Casimir inequalities for a spin-(½, ½, 2) Heisenberg strip with three sites, one triangle and one pendant spin per cell

Each cell n ∈ ℤ has spins aₙ, bₙ and cₙ of lengths ½, ½ and 2 (ħ = 1), and

H = Σₙ [aₙ·bₙ + aₙ·cₙ + cₙ·aₙ₊₁ + aₙ·aₙ₊₁].

Bound the ground-state energy per cell, e, in exact rationals by adding angular momenta.

Bounds and percentage ranges are rounded outwards (lower ends down, upper ends up), but a fraction's decimal after ≈ is rounded to the nearest. The gap and percentages come from the printed bounds.

Averaged over n, let x = ⟨aₙ·bₙ⟩, y = ⟨aₙ·cₙ + cₙ·aₙ₊₁⟩/2 and z = ⟨aₙ·aₙ₊₁⟩, so that e = x + 2y + z. A block here is two groups of spins, with one coupling inside each and one between them. The pairs in a group of total length A add up to [A(A + 1) − Σs(s + 1)]/2, and groups of lengths A ≥ B have a scalar product in [−B(A + 1), AB]. A block's lowest level, averaged over its images under the lattice's symmetries, is a linear inequality on the means, and a linear program combines these.

Single bonds give x ≥ −3/4, y ≥ −3/2 and z ≥ −3/4, so e ≥ −3/4 − 3 − 3/4 = −9/2 = −4.5.

Blocks of three spins:
- a₁·(b₁ + c₁) ≥ −½×(5/2 + 1), so x + y ≥ −7/4 (the last optimum had −9/4).
- a₂·(c₁ + c₂) ≥ −½×(4 + 1), so y ≥ −5/4 (was −3/2).
- With a₁ + a₂ of length 0 or 1, c₁·(a₁ + a₂) + 3 a₁·a₂ is at least 0 − 9/4 = −9/4 or −3 + 3/4 = −9/4, so 2y + 3z ≥ −9/4 (was −21/4).
Then e = (x + y) + (1/3)y + (1/3)(2y + 3z) ≥ −7/4 − 5/12 − 3/4 = −35/12 ≈ −2.9167. An optimal point is x = −1/2, y = −5/4, z = 1/12.

Blocks of four spins:
- a₂·(c₁ + b₂ + c₂) ≥ −½×(9/2 + 1), so x + 2y ≥ −11/4 (was −3).
Then e = (2/3)(x + y) + (1/3)(x + 2y) + (1/3)(2y + 3z) ≥ −7/6 − 11/12 − 3/4 = −17/6 ≈ −2.8333. An optimal point is x = −3/4, y = −1, z = −1/12. Such blocks of five or six gain nothing in x, y and z alone.

Bring in the uncoupled p = ⟨aₙ·bₙ₊₁ + bₙ·aₙ₊₁⟩/2, which must cancel in the end:
- With a₁ + a₂ of length 0 or 1, (a₁ + a₂)·(b₁ + c₁ + b₂) + 4 a₁·a₂ is at least 0 − 3 = −3 or −4 + 1 = −3, so x + y + 2z + p ≥ −3/2.
- With a₁ + b₁ of length 0 or 1, −2 a₂·(a₁ + b₁) + a₁·b₁ is at least 0 − 3/4 = −3/4 or −1 + 1/4 = −3/4, so x − 2z − 2p ≥ −3/4.
Then e = (5/8)(x + 2y) + (1/4)(x + y + 2z + p) + (1/8)(x − 2z − 2p) + (1/4)(2y + 3z) ≥ −55/32 − 3/8 − 3/32 − 9/16 = −11/4 = −2.75. An optimal point is x = −1/2, y = −9/8, z = 0, p = 1/8.

Bring in the uncoupled q = ⟨bₙ·cₙ + cₙ·bₙ₊₁⟩/2, r = ⟨cₙ·cₙ₊₁⟩ and t = ⟨aₙ·cₙ₊₁ + cₙ·aₙ₊₂⟩/2, which must cancel in the end:
- With c₁ + b₂ + c₂ + a₃ of length 0, 1, 2, 3, 4 or 5, 10 a₂·(c₁ + b₂ + c₂ + a₃) + c₁·b₂ + c₁·c₂ + c₁·a₃ + b₂·c₂ + b₂·a₃ + c₂·a₃ is at least −27/4, −63/4, −75/4, −83/4, −87/4 or −87/4, so 10x + 21y + 10z + p + 2q + r + t ≥ −87/4.
- With c₁ + b₂ + c₂ of length ½, 3/2, 5/2, 7/2 or 9/2, 9 a₂·(c₁ + b₂ + c₂) + c₁·b₂ + c₁·c₂ + b₂·c₂ is at least −51/4, −63/4, −71/4, −75/4 or −75/4, so 9x + 18y + 2q + r ≥ −75/4.
- With c₁ + a₂ of length 3/2 or 5/2, −5 b₁·(c₁ + a₂) + c₁·a₂ is at least −15/4 − 3/2 = −21/4 or −25/4 + 1 = −21/4, so y − 5p − 5q ≥ −21/4.
- With c₁ + b₂ and c₂ + a₃ of lengths (3/2, 3/2), (3/2, 5/2), (5/2, 3/2) or (5/2, 5/2), −5 (c₁ + b₂)·(c₂ + a₃) + 3 c₁·b₂ + 5 c₂·a₃ is at least −45/4 − 9/2 − 15/2 = −93/4, −75/4 − 9/2 + 5 = −73/4, −75/4 + 3 − 15/2 = −93/4 or −125/4 + 3 + 5 = −93/4, so 5y − 5p − 2q − 5r − 5t ≥ −93/4.
- c₁·c₂ ≤ 2×2, so r ≤ 4.
Then e = (366/2351)(x + y + 2z + p) + (165/2351)(10x + 21y + 10z + p + 2q + r + t) + (71/4702)(9x + 18y + 2q + r) + (31/4702)(x − 2z − 2p) + (67/2351)(y − 5p − 5q) + (33/2351)(5y − 5p − 2q − 5r − 5t) − (71/4702)r ≥ −549/2351 − 14355/9404 − 5325/18808 − 93/18808 − 1407/9404 − 3069/9404 − 142/2351 = −6076/2351 ≈ −2.5844.

All two-group blocks of up to six among seven consecutive spins (ordered a₁, b₁, c₁, a₂, …), with 13 unknowns, give e ≥ −2.5667 from 12 inequalities, a separate certificate that is not printed. The uncoupled p, q, r and t were picked with hindsight, by trying subsets of the means in this program's certificate.

From above, take products of blocks in which two groups at full length are coupled to their least total spin. The projection theorem gives the moments, and a bond between blocks has their product. Periods of 1, 2 and 3 cells were searched.
- Single spins, repeated every cell: point a₁ up and b₁, c₁ down. Then x = −1/4, y = −1 and z = 1/4, so e ≤ −2.
- Pairs, repeated every cell: couple c₁ with a₂ to total spin 3/2, pointing up, so that ⟨c₁·a₂⟩ = −3/2, ⟨cᶻ₁⟩ = 9/5 and ⟨aᶻ₂⟩ = −3/10; point b₁ up. Then x = −3/20, y = (−3/2 − 27/50)/2 = −51/50 and z = 9/100, so e ≤ −21/10 = −2.1.
- Up to five spins, repeated every three cells: couple b₁ + c₁ + b₂ (spin 3) with a₁ + a₂ (spin 1) to total spin 2, pointing up, so that, for example, ⟨a₁·c₁⟩ = −4/3, ⟨a₁·b₁⟩ = −1/3, ⟨cᶻ₁⟩ = 16/9, ⟨bᶻ₁⟩ = 4/9 and ⟨aᶻ₁⟩ = −1/3; couple c₂ + b₃ + c₃ (spin 9/2) with a₃ to total spin 4, pointing up, so that, for example, ⟨a₃·b₃⟩ = −11/36, ⟨c₂·a₃⟩ = −11/9, ⟨bᶻ₃⟩ = 22/45, ⟨cᶻ₂⟩ = 88/45 and ⟨aᶻ₃⟩ = −2/5. Then x = (−2×1/3 − 11/36)/3 = −35/108, y = (−2×4/3 − 2×11/9 − 2×88/135)/6 = −433/405 and z = (1/4 + 2×2/15)/3 = 31/180, so e ≤ −371/162 ≈ −2.2901.

Numerically, locally translation-invariant density matrices on 8 spins certify e ≥ −2.53164 (1 s for the best cluster tried), and a matrix-product state of bond dimension 32 certifies e ≤ −2.53149 (0.7 s). The gap between the rational bounds −2.5667 (from all two-group blocks) and −371/162 is 0.277, about 11% of |e| ≈ 2.53149. By the numerical bounds, the rational lower bound's own error is 12 to 13% of that gap.

The matrix-product state has x = −0.3236, y = −1.1958, z = 0.1838, p = −0.1844, q = 0.9730, r = 3.7947 and t = −0.7271 (uncertified). Its excess over −6076/2351 is the sum of each inequality's slack times its multiplier:

inequality | slack | multiplier | product
x + y + 2z + p ≥ −3/2 | 0.1638 | 366/2351 | 0.0255
10x + 21y + 10z + p + 2q + r + t ≥ −87/4 | 0.0694 | 165/2351 | 0.0049
9x + 18y + 2q + r ≥ −75/4 | 0.0539 | 71/4702 | 0.0008
x − 2z − 2p ≥ −3/4 | 0.4276 | 31/4702 | 0.0028
y − 5p − 5q ≥ −21/4 | 0.1112 | 67/2351 | 0.0032
5y − 5p − 2q − 5r − 5t ≥ −93/4 | 0.9090 | 33/2351 | 0.0128
r ≤ 4 | 0.2053 | 71/4702 | 0.0031

These products, from the rounded means, add up to 0.0531.

With coupling J on the z bonds, e = x + 2y + Jz. Keep to coupled pairs. Other blocks then matter too:
- a₁·(b₁ + a₂) ≥ −½×(1 + 1), so x + z ≥ −1.

J | optimal x, y, z | e ≥
0 to 3 | −3/4, −1, −1/12 | −11/4 − (1/12)J
3 to 4 | −3/4, −3/4, −1/4 | −9/4 − (1/4)J